Completing the square for a cosine potential between two walls

(a) A particle on 0 < θ < π, with ψ = 0 at both ends, has H = −d²/dθ² + V with V = −2 cos 2θ + 2 cos 3θ (ħ²/2m = 1). E₀ is its lowest energy. Bound E₀ from below by factorizing H, and from above by a trial state.
(b) As in (a), with V = −2 cos 2θ + 4 cos 3θ.
(c) As in (a), with V = −2 cos 2θ + 6 cos 3θ.

Bounds are rounded outwards (lower ones down, upper ones up). Gaps, and the percentages by which bounds miss, come from the rounded numbers as printed.

(a) Writing ψ = f(θ) sin θ turns H into −∇² + V on f, where ∇²f = f″ + 2f′ cot θ, with weight sin²θ, and V gains the constant 1. With c = cos θ ∈ [−1, 1] and the constant 1 included, V = 8c³ − 4c² − 6c + 3.

For real W(θ), integrating ‖f′ + Wf‖² by parts gives H = A†A + U, with A = d/dθ + W and U = V + div W − W², where div W = W′ + 2W cot θ. As A†A ≥ 0, E₀ ≥ inf U, and a number lies under U if the difference can be written with no negative term.

With W = ac sin θ, U = a²c⁴ + 8c³ + (−a² + 4a − 4)c² − 6c + 3 − a, and inf U is largest near a = 0.942. For W = (4c/3) sin θ,
  div W = 16c²/3 − 4/3 and W² = 16c²/9 − 16c⁴/9
  U = 16c⁴/9 + 8c³ − 4c²/9 − 6c + 5/3
  U + 4/9 = 16c⁴/9 + 8c³ − 4c²/9 − 6c + 19/9 = (c − 1/2)²[(c + 1)(16c/9 + 8) + 4/9] + 4c²/9 ≥ 0
so E₀ ≥ −4/9 > −0.45.

With W = (bc² + ac) sin θ, U = b²c⁶ + 2abc⁵ + (a² − b²)c⁴ + (−2ab + 5b + 8)c³ + (−a² + 4a − 4)c² − (2b + 6)c + 3 − a, and inf U is largest near a = 1.91 and b = −2.04. For W = (2c − 2c²) sin θ,
  div W = −10c³ + 8c² + 4c − 2 and W² = −4c⁶ + 8c⁵ − 8c³ + 4c²
  U = 4c⁶ − 8c⁵ + 6c³ − 2c + 1
  U − 12/25 = 4c⁶ − 8c⁵ + 6c³ − 2c + 13/25 = (c − 2/5)²[(1 − c)[(c + 3/5)²(28/5 − 4c) + 2/25] + 1043/1000] + c²/8 + (11c/6250 + 111/6250) ≥ 0
so E₀ ≥ 12/25 = 0.48.

Upper bound. The mean energy of any trial state is at least E₀. Take f = 1 + c, so that f′ = −sin θ. Averaging over the normalized measure, ⟨cⁿ⁺²⟩/⟨cⁿ⟩ = (n + 1)/(n + 4) and odd moments vanish, so ⟨c²⟩ = 1/4 and ⟨c⁴⟩ = 1/8. Then
  norm = ⟨c² + 2c + 1⟩ = 1/4 + 1 = 5/4
  kinetic = ⟨−c² + 1⟩ = −1/4 + 1 = 3/4
  potential = ⟨8c⁵ + 12c⁴ − 6c³ − 13c² + 3⟩ = 3/2 − 13/4 + 3 = 5/4
and E₀ ≤ (3/4 + 5/4)/(5/4) = 8/5 = 1.6.

A more flexible state does better. Take f = 1 + c + c²/2, so that f′ = (−c − 1) sin θ. With ⟨c⁶⟩ = 5/64 as well,
  norm = ⟨c⁴/4 + c³ + 2c² + 2c + 1⟩ = 1/32 + 1/2 + 1 = 49/32
  kinetic = ⟨−c⁴ − 2c³ + 2c + 1⟩ = −1/8 + 1 = 7/8
  potential = ⟨2c⁷ + 7c⁶ + 21c⁵/2 + 11c⁴/4 − 9c³ − 10c² + 3⟩ = 35/64 + 11/32 − 5/2 + 3 = 89/64
and E₀ ≤ (7/8 + 89/64)/(49/32) = 145/98 < 1.48.

So 0.48 ≤ E₀ ≤ 1.48, a gap of 18% of the zero-point energy (5.45). Numerically (uncertified) E₀ ≈ 1.446. On the same scale the lower bounds −0.45 and 0.48 miss it by 35% and 18%, and the upper bounds 1.60 and 1.48 by 2.8% and 0.62%. In the numerical state, and for the last W, ⟨A†A⟩ makes up 51% of E₀ − 12/25 and ⟨U − 12/25⟩ the other 49%.

(b) With c = cos θ ∈ [−1, 1] and the constant 1 included, V = 16c³ − 4c² − 12c + 3.

With W = ac sin θ, U = a²c⁴ + 16c³ + (−a² + 4a − 4)c² − 12c + 3 − a, and inf U is largest near a = 0.943. For W = (3c/2) sin θ,
  div W = 6c² − 3/2 and W² = 9c²/4 − 9c⁴/4
  U = 9c⁴/4 + 16c³ − c²/4 − 12c + 3/2
  U + 169/64 = 9c⁴/4 + 16c³ − c²/4 − 12c + 265/64 = (c − 1/2)²[(c + 1)(9c/4 + 16) + 9/16] + 7c²/8 ≥ 0
so E₀ ≥ −169/64 > −2.65.

With W = (bc² + ac) sin θ, U = b²c⁶ + 2abc⁵ + (a² − b²)c⁴ + (−2ab + 5b + 16)c³ + (−a² + 4a − 4)c² − (2b + 12)c + 3 − a, and inf U is largest near a = 2.68 and b = −3.89. For W = (5c/2 − 7c²/2) sin θ,
  div W = −35c³/2 + 10c² + 7c − 5/2 and W² = −49c⁶/4 + 35c⁵/2 + 6c⁴ − 35c³/2 + 25c²/4
  U = 49c⁶/4 − 35c⁵/2 − 6c⁴ + 16c³ − c²/4 − 5c + 1/2
  U + 7/8 = (c − 1/2)²[(49/4)(c² − 3c/14 − 5/8)² + (7/16)(c − 9/28)² + 23/48] + (1369/1344)(c − 8/37)² ≥ 0
so E₀ ≥ −7/8 > −0.88.

Upper bound. Take f = 1 + c, so that f′ = −sin θ. Averaging over the normalized measure, ⟨cⁿ⁺²⟩/⟨cⁿ⟩ = (n + 1)/(n + 4) and odd moments vanish, so ⟨c²⟩ = 1/4 and ⟨c⁴⟩ = 1/8. Then
  norm = ⟨c² + 2c + 1⟩ = 1/4 + 1 = 5/4
  kinetic = ⟨−c² + 1⟩ = −1/4 + 1 = 3/4
  potential = ⟨16c⁵ + 28c⁴ − 4c³ − 25c² − 6c + 3⟩ = 7/2 − 25/4 + 3 = 1/4
and E₀ ≤ (3/4 + 1/4)/(5/4) = 4/5 = 0.8.

So −0.88 ≤ E₀ ≤ 0.80, a gap of 26% of the zero-point energy (6.55). Numerically (uncertified) E₀ ≈ 0.545. On the same scale the lower bounds −2.65 and −0.88 miss it by 49% and 22%, and the upper by 3.9%. In the numerical state, and for the last W, ⟨A†A⟩ makes up 64% of E₀ + 7/8 and ⟨U + 7/8⟩ the other 36%.

(c) With c = cos θ ∈ [−1, 1] and the constant 1 included, V = 24c³ − 4c² − 18c + 3.

With W = ac² sin θ, U = a²c⁶ − a²c⁴ + (5a + 24)c³ − 4c² − (2a + 18)c + 3, and inf U is largest near a = −0.993. For W = −(3c²/2) sin θ,
  div W = 3c − 15c³/2 and W² = 9c⁴/4 − 9c⁶/4
  U = 9c⁶/4 − 9c⁴/4 + 33c³/2 − 4c² − 15c + 3
  U + 356/81 = (c − 2/3)²[(9/4)c²(c + 2/3)² + (c + 1)(197/12 − c/4) + 2/9] + 7c²/12 ≥ 0
so E₀ ≥ −356/81 > −4.40.

Upper bound. Take f = 1 + 2c, so that f′ = −2 sin θ. Averaging over the normalized measure, ⟨cⁿ⁺²⟩/⟨cⁿ⟩ = (n + 1)/(n + 4) and odd moments vanish, so ⟨c²⟩ = 1/4 and ⟨c⁴⟩ = 1/8. Then
  norm = ⟨4c² + 4c + 1⟩ = 1 + 1 = 2
  kinetic = ⟨−4c² + 4⟩ = −1 + 4 = 3
  potential = ⟨96c⁵ + 80c⁴ − 64c³ − 64c² − 6c + 3⟩ = 10 − 16 + 3 = −3
and E₀ ≤ (3 − 3)/2 = 0.

So −4.40 ≤ E₀ ≤ 0.00, a gap of 59% of the zero-point energy (7.44). Numerically (uncertified) E₀ ≈ −0.558. On the same scale the lower bound misses it by 52%, and the upper by 7.5%. In the numerical state, ⟨A†A⟩ makes up 42% of E₀ + 356/81 and ⟨U + 356/81⟩ the other 58%.